Contact wells on a network of wires

(a) A network has the vertices A, B, C, wires of lengths AB = 1, BC = 2 and AC = 1, and one infinite lead at A and two infinite leads at C. A continuous ψ on it has the energy ∫ψ′² − Σgᵢψ(i)², with g = (1/2, 1/2, 1/2) at the vertices. Enclose the lowest energy E₀.
(b) As in (a), with g = (1/2, 1/2, 1).
(c) As in (a), with g = (1/2, 1/2, 2).

Bounds are rounded outwards (lower ones down, upper ones up). Gaps and percentages come from the rounded numbers as printed.

(a) At fixed values v on the wells, the least ∫(ψ′² + κ²ψ²) is κv·Mv. A stretch of length L adds coth κL to M's diagonal at both ends and −1/sinh κL between them, and a half-line adds 1. So E₀ ≥ −κ² exactly when κM − diag g ≥ 0, and as no off-diagonal entry is positive it is enough that κ(Mv)ᵢ ≥ gᵢvᵢ for one positive v. Rational e^κ makes M rational.

κ = ln 2 gives (coth, 1/sinh) = (5/3, 4/3) for L = 1 and (17/15, 8/15) for L = 2. With v = (1, 1, 1),
  (5/3) ln 2 ≥ 1/2, as (Mv)₁ = 13/3 − 4/3 − 4/3 = 5/3
  (14/15) ln 2 ≥ 1/2, as (Mv)₂ = −4/3 + 14/5 − 8/15 = 14/15
  (44/15) ln 2 ≥ 1/2, as (Mv)₃ = −4/3 − 8/15 + 24/5 = 44/15
so E₀ ≥ −ln²2 > −0.481.

κ = ln(3/2) gives (coth, 1/sinh) = (13/5, 12/5) for L = 1 and (97/65, 72/65) for L = 2. With v = (5, 6, 4),
  7 ln(3/2) ≥ 5/2, as (Mv)₁ = 31 − 72/5 − 48/5 = 7
  (528/65) ln(3/2) ≥ 3, as (Mv)₂ = −12 + 1596/65 − 288/65 = 528/65
  (372/65) ln(3/2) ≥ 2, as (Mv)₃ = −12 − 432/65 + 1584/65 = 372/65
so E₀ ≥ −ln²(3/2) > −0.165.

κ = ln(7/5) gives (coth, 1/sinh) = (37/12, 35/12) for L = 1 and (1513/888, 1225/888) for L = 2. Then v = (1, 1, 1) has Mv = (4/3, 109/222, 553/222), and κv·Mv = (4/3 + 109/222 + 553/222) ln(7/5) < 1/2 + 1/2 + 1/2 = Σgv². So E₀ ≤ −ln²(7/5) < −0.113.

So −0.165 ≤ E₀ ≤ −0.113, a gap of 38% of |E₀|. Numerically (uncertified) E₀ ≈ −0.1365. On the same scale the lower bounds −0.481 and −0.165 miss it by 252% and 21%, and the upper by 17%.

(b) κ = ln 2 gives (coth, 1/sinh) = (5/3, 4/3) for L = 1 and (17/15, 8/15) for L = 2. With v = (1, 1, 1),
  (5/3) ln 2 ≥ 1/2, as (Mv)₁ = 13/3 − 4/3 − 4/3 = 5/3
  (14/15) ln 2 ≥ 1/2, as (Mv)₂ = −4/3 + 14/5 − 8/15 = 14/15
  (44/15) ln 2 ≥ 1, as (Mv)₃ = −4/3 − 8/15 + 24/5 = 44/15
so E₀ ≥ −ln²2 > −0.481.

κ = ln(8/5) gives (coth, 1/sinh) = (89/39, 80/39) for L = 1 and (4721/3471, 3200/3471) for L = 2. With v = (6, 7, 6),
  (262/39) ln(8/5) ≥ 3, as (Mv)₁ = 434/13 − 560/39 − 160/13 = 262/39
  (8858/1157) ln(8/5) ≥ 7/2, as (Mv)₂ = −160/13 + 29498/1157 − 6400/1157 = 8858/1157
  (52384/3471) ln(8/5) ≥ 6, as (Mv)₃ = −160/13 − 22400/3471 + 39168/1157 = 52384/3471
so E₀ ≥ −ln²(8/5) > −0.221.

κ = ln(3/2) gives (coth, 1/sinh) = (13/5, 12/5) for L = 1 and (97/65, 72/65) for L = 2. Then v = (1, 1, 1) has Mv = (7/5, 38/65, 168/65), and κv·Mv = (7/5 + 38/65 + 168/65) ln(3/2) < 1/2 + 1/2 + 1 = Σgv². So E₀ ≤ −ln²(3/2) < −0.164.

So −0.221 ≤ E₀ ≤ −0.164, a gap of 30% of |E₀|. Numerically (uncertified) E₀ ≈ −0.1909. On the same scale the lower bounds −0.481 and −0.221 miss it by 152% and 16%, and the upper by 14%.

(c) κ = ln 2 gives (coth, 1/sinh) = (5/3, 4/3) for L = 1 and (17/15, 8/15) for L = 2. With v = (1, 1, 1),
  (5/3) ln 2 ≥ 1/2, as (Mv)₁ = 13/3 − 4/3 − 4/3 = 5/3
  (14/15) ln 2 ≥ 1/2, as (Mv)₂ = −4/3 + 14/5 − 8/15 = 14/15
  (44/15) ln 2 ≥ 2, as (Mv)₃ = −4/3 − 8/15 + 24/5 = 44/15
so E₀ ≥ −ln²2 > −0.481.

κ = ln(9/5) gives (coth, 1/sinh) = (53/28, 45/28) for L = 1 and (3593/2968, 2025/2968) for L = 2. Then v = (2, 2, 3) has Mv = (43/28, 401/424, 31851/2968), and κv·Mv = (43/14 + 401/212 + 95553/2968) ln(9/5) < 2 + 2 + 18 = Σgv². So E₀ ≤ −ln²(9/5) < −0.345.

So −0.481 ≤ E₀ ≤ −0.345, a gap of 38% of |E₀|. Numerically (uncertified) E₀ ≈ −0.3550. On the same scale the lower bound misses it by 35%, and the upper by 2.8%.